The saturation field of a spin-½ Heisenberg strip with two sites, one triangle and five squares per cell

Each cell n ∈ ℤ has spins aₙ and bₙ of length ½ (ħ = 1), and

H = H₀ − h Sᶻ_total, with H₀ = Σₙ [−0.5 (aₙ·aₙ₊₁ + bₙ·bₙ₊₁) + aₙ·bₙ₊₁ + bₙ·aₙ₊₂ + aₙ·aₙ₊₂].

Bracket h_sat, the least h at which the polarized state is a ground state.

Bounds and percentage ranges are rounded outwards (lower ends down, upper ends up), but values after ≈ are rounded to the nearest. Excesses come from the printed numbers.

The polarized state has ⟨H₀⟩ = −2 × 0.5 × 1/4 + 3 × 1/4 = 0.5 per cell. A magnon (one spin lowered by a step) of momentum k costs an eigenvalue of h + T, where the Hermitian matrix T has

T_aa = −1.5 − 0.5 cos k + cos 2k, T_bb = −0.5 − 0.5 cos k, T_ab = 0.5 (e^(ik) + e^(−2ik)).

With u = cos k, det(h + T) = h² + 2u²h − uh − 3h − 3u³ − 0.75u² + 3u + 0.75. This is h(h − 2) at k = 0 and h² at k = π. Over all k, the largest root in h occurs at k ≈ 0.509π. Below it a magnon lowers the energy, so h_sat ≥ h₁ ≈ 2.72634.

For each spin let ν = ½ − Sᶻ and β = S⁺. Then, summing the quadratic form over sites, H = const + β†(h + T)β + V, with

V = Σₙ [−0.5 [ν(aₙ)ν(aₙ₊₁) + ν(bₙ)ν(bₙ₊₁)] + ν(aₙ)ν(bₙ₊₁) + ν(bₙ)ν(aₙ₊₂) + ν(aₙ)ν(aₙ₊₂)].

Magnons attract through ν(aₙ)ν(aₙ₊₁) and ν(bₙ)ν(bₙ₊₁), so h₁ might not suffice.

N magnons that change H₀ by E prove h_sat ≥ −E/N. On Bloch sums of the magnon pairs a₁a₂, a₁b₃, a₁a₄ and a₁a₆ with momentum π, H₀ changes by [[−4.5, 0.5, 1, 0], [0.5, −2, 0, 0], [1, 0, −3, 1], [0, 0, 1, −3]], with lowest level at most −5.1657, so h_sat ≥ 2.5828, not yet above h₁. Each row below limits the span from the first magnon to the last, in sites ordered a₁, b₁, a₂, …, which cramps the larger N.

N | greatest span | states | momentum | mean span | h_sat ≥ | above h₁?
2 | 48 | 96 | π | 6.0 | 2.7801 | yes
3 | 24 | 552 | 0.49π | 14.4 | 2.6942 | no
4 | 16 | 1120 | 0 | 12.1 | 2.5288 | no
5 | 12 | 990 | 0.8π | 10.7 | 2.0434 | no
6 | 12 | 1584 | 0 | 10.8 | 1.8134 | no

The two magnons favour a₁a₂ (45%), a₁a₄ (20%) and a₁a₆ (10%), with the rest spread over other configurations.

From above, H is the sum of the translates of

K = −(1/4) (a₁·a₂ + a₂·a₃) + a₁·b₂ + b₁·a₃ + a₁·a₃ − (1/2) b₁·b₂ − h[(1/3) (aᶻ₁ + aᶻ₂ + aᶻ₃) + (1/2) (bᶻ₁ + bᶻ₂)],

whose polarized state lies below all its states with 1, 2, 3 and 4 magnons beyond h ≈ 4.4612, 2.489, 1.799 and 0.932 respectively (no larger number needs more than the highest of these), so h_sat ≤ 4.462. Longer runs of sites, and added terms that cancel between translates, give these upper bounds:

best cluster tried of each length | equal shares | best terms added | excess over 2.7801 | time
a₁…a₃ | 4.462 | 2.913 | 4.8% | 0.09 s
a₁…b₃ | 4.292 | 2.912 | 4.7% | 0.1 s
b₁…b₄ | 3.587 | 2.910 | 4.7% | 0.2 s
a₁…b₄ | 3.176 | 2.910 | 4.7% | 0.4 s
a₁…a₅ | 3.680 | 2.859 | 2.8% | 2 s

So 2.7801 ≤ h_sat ≤ 2.859, which exceeds h₁ by 1.9 to 4.9%. The lower bound comes from the row with N = 2 and greatest span 48, and the upper from the row a₁…a₅, by separate certificates that are not printed.

With coupling g on aₙ·aₙ₊₁ + bₙ·bₙ₊₁, and 2, 3 and 4 magnons kept within spans of only 32, 16 and 10 sites, which can understate or hide their binding:

g | h₁ | reached at | from 2 to 4 magnons | best upper bound on a₁…b₄
−0.25 | 2.9912 | k ≈ 0.529π | no clear gain | 3.0468
−0.75 | 2.4772 | k ≈ 0.489π | 2.5945 (N = 2) | 2.7729
−1 | 2.2442 | k ≈ 0.468π | 2.4219 (N = 2) | 2.6382
−1.5 | 2 | k = 0 | 2.1007 (N = 2) | 2.3720
−2 | 2 | k = 0 | no clear gain | 2.1091